Ground state of 3 logarithmic charges on the real line beside 1 fixed charge

3 classical unit charges move on the real line, with the pair energy −ln|x − x′|. Each also has the energy U(x) = x²/2 − (1/2)x − 3 ln|x|, from a displaced harmonic trap and a charge 3 fixed at 0. Find the lowest energy E₀, and how many charges lie on each side of 0.

Bounds, including the cost of any other n, are rounded outwards (lower ones down, upper ones up). Gaps come from the printed bounds.

With the order fixed, and the number n of charges left of 0, every term is convex, so the energy lies above its tangent plane and a stationary point is that sector's minimum. Following Stieltjes, let y = Π(x − x_i). The force on x_i from the other mobile charges is y″/(2y′), and must equal U′ = x − 1/2 − 3/x. So xy″ + (−2x² + x + 6)y′ vanishes at all 3 zeros of y, and is a multiple of y. The leading power fixes the factor as −6x + λ, with λ still free.

Moving −6xy to the left leaves a tridiagonal eigenvalue problem for λ:
1 ↦ 6x
x ↦ 4x² + x + 6
x² ↦ 2x³ + 2x² + 14x
x³ ↦ 3x³ + 24x²
The leading minors of λ minus this matrix, by the three-term recursion, are
λ
λ² − λ − 36
λ³ − 3λ² − 90λ + 72
λ⁴ − 6λ³ − 129λ² + 390λ + 1512

The last has 4 real roots. Each gives a y with a different n, as isolating its zeros in interval arithmetic shows, so every sector is covered. Σx and E use the unrounded zeros.
λ | Σx | zeros | n | E, at least
−9.732 | 6.366 | 1.228, 2.083, 3.056 | 0 | −2.1787
−2.34 | 2.67 | −1.74, 1.666, 2.744 | 1 | −3.690998
5.13 | −1.065 | −2.162, −1.211, 2.308 | 2 | −1.8356
12.942 | −4.971 | −2.48, −1.607, −0.884 | 3 | 3.4573
Each sector attains its E, so −3.690998 ≤ E₀ ≤ −3.690997, with n = 1. Any other n costs at least 1.5 more. For n = 1, y ≈ x³ − 2.670x² − 3.103x + 7.957.

Cluster bounds, for comparison. Averaging over all subsets of m charges, E is 6/(m(m − 1)) times the mean energy of a subset in the weaker field tU, with t = (m − 1)/2. The same equation gives a subset's minimum. The last column is the gap per pair, relative to the unit coupling.
m | t | best positions | minimum | factor | lower bound | gap
2 | 1/2 | −1.73, 2.3 | −1.53709 | 3 | −4.612 | 31%